Is Seidl's plan optimal for three particles with a Lorentzian repulsion?

On a continuous line, the unit cells from x = 0 to 7 have constant densities ρ = A 0.45, B 0.3, C 0.55, D 0.35, E 0.65, F 0.2, G 0.5. Pairs at distance d repel with w = 25/(d² + 25). V is the least mean repulsion of any plan, a joint distribution of the 3 positions with density ρ.

Bounds on V are rounded outwards (lower ones down, upper ones up), and percentages come from the printed numbers. Numbers after “at least” are rounded down, and those after “within” up.

With ∫xρ = 10.55 and ∫x²ρ = 49.10, the mean d² of a pair is at most (49.10 − 111.3/3) = 12.0, which would need a fixed centre of mass. As w is falling and convex in d², V ≥ 2.027.

The running totals of ρ are 0.45, 0.75, 1.3, 1.65, 2.3, 2.5, 3. Seidl's plan puts particles where they reach t, t + 1 and t + 2, for t uniform in (0, 1), moving linearly through
t | positions | repulsion, at the unrounded positions
0 | 0, 2.45, 4.54 | 2.206
0.3 | 0.67, 3, 5 | 2.254
0.45 | 1, 3.43, 5.75 | 2.157
0.5 | 1.17, 3.57, 6 | 2.138
0.65 | 1.67, 4, 6.3 | 2.185
0.75 | 2, 4.15, 6.5 | 2.216
1 | 2.45, 4.54, 7 | 2.204
Integrating over t gives V ≤ 2.204005. The plan would be optimal if w were convex in d, but w is concave below d ≈ 2.89. The tangent at d = 5 stays under w down to 0, and using it on that stretch makes w convex and gives V ≥ 2.090209. The two differ because neighbours come within 2.00.

A plan on cell centres becomes a continuous one, with the same distances, when all particles slide together across their cells. This one gives V ≤ 2.174:
probability | cells | d | repulsion, rounded
0.1 | ADF | 3, 5, 2 | 0.735 + 0.500 + 0.862 = 2.097
0.3 | AEE | 4, 4, 0 | 0.610 + 0.610 + 1.000 = 2.220
0.05 | AEF | 4, 5, 1 | 0.610 + 0.500 + 0.962 = 2.072
0.05 | BCF | 1, 4, 3 | 0.962 + 0.610 + 0.735 = 2.307
0.25 | BDG | 2, 5, 3 | 0.862 + 0.500 + 0.735 = 2.097
0.25 | CCG | 0, 4, 4 | 1.000 + 0.610 + 0.610 = 2.220

For a lower bound, take any plan and round each coordinate up or down at random, independently and without bias, to a mesh of spacing h. That adds a variance of h²/6 on average, so if w″ ≤ κ the repulsion rises by at most κh²/6 for each pair, or κh²/2 in all. Here w″ peaks at d² = 25, and κ = 0.02 suffices. Whatever the plan, each cell's weight goes equally to its ends, giving node occupations m. So for any potential u on the nodes, the rounded plan costs at least the mesh bound, Σmu + min(repulsion − Σu), minimized over all their configurations. For h = 1, with an optimal u rounded:
x = 0, 1, 2, 3, 4, 5, 6, 7: m = 0.225, 0.375, 0.425, 0.45, 0.5, 0.425, 0.35, 0.25; u = 0, 0.235, 0.445, 0.532, 0.532, 0.445, 0.235, 0
Rounded down, Σmu is 1.0540 and the minimum is 1.0942, with particles at 0, 4 and 5.

Finer meshes, with upper bounds from sliding plans across cells of side h (the best of which stands for V in gap/V), give
h | nodes | mesh bound | κh²/2, rounded up | V ≥ | V ≤ | gap/V | time
1 | 8 | 2.148 | 0.010 | 2.138 | 2.174 | 1.7% | 0.01 s
1/2 | 15 | 2.1584 | 0.0025 | 2.1559 | 2.1649 | 0.42% | 0.01 s
1/4 | 29 | 2.16071 | 0.00063 | 2.16008 | 2.16233 | 0.10% | 0.03 s
1/8 | 57 | 2.16129 | 0.00016 | 2.16113 | 2.16170 | 0.026% | 0.06 s
1/16 | 113 | 2.161452 | 0.000040 | 2.161412 | 2.161555 | 0.0066% | 0.2 s
1/32 | 225 | 2.161494 | 0.000010 | 2.161484 | 2.161520 | 0.0017% | 1 s

In the finest mesh plan, particles can coincide, and the centre of mass has variance 0.092, against 0.54 in Seidl's. A particle's mean distance to its nearest neighbour, by its cell, is (uncertified)
cell | A | B | C | D | E | F | G
Seidl's plan | 2.39 | 2.34 | 2.08 | 2.28 | 2.10 | 2.21 | 2.38
mesh plan | 3.68 | 1.79 | 0.51 | 1.81 | 0.51 | 1.65 | 3.55

The best of these bounds are 2.161484 ≤ V ≤ 2.161520, so Seidl's plan is too high by at least 1.9%. Changing the range in w = s/(d² + s), and taking the better of the mesh h = 1/16 and the bounds from Seidl's plan:
s | V ≥ | V ≤ | Seidl's plan | which is
2.25 | 0.7075 | 0.7076 | 0.7076 | optimal, as the tangent at d = 1.5 leaves w unchanged at all its distances
9 | 1.57219 | 1.57243 | 1.57422 | too high by at least 0.11%
64 | 2.5674 | 2.5676 | 2.6057 | too high by at least 1.4%
225 | 2.85398 | 2.85402 | 2.87063 | too high by at least 0.58%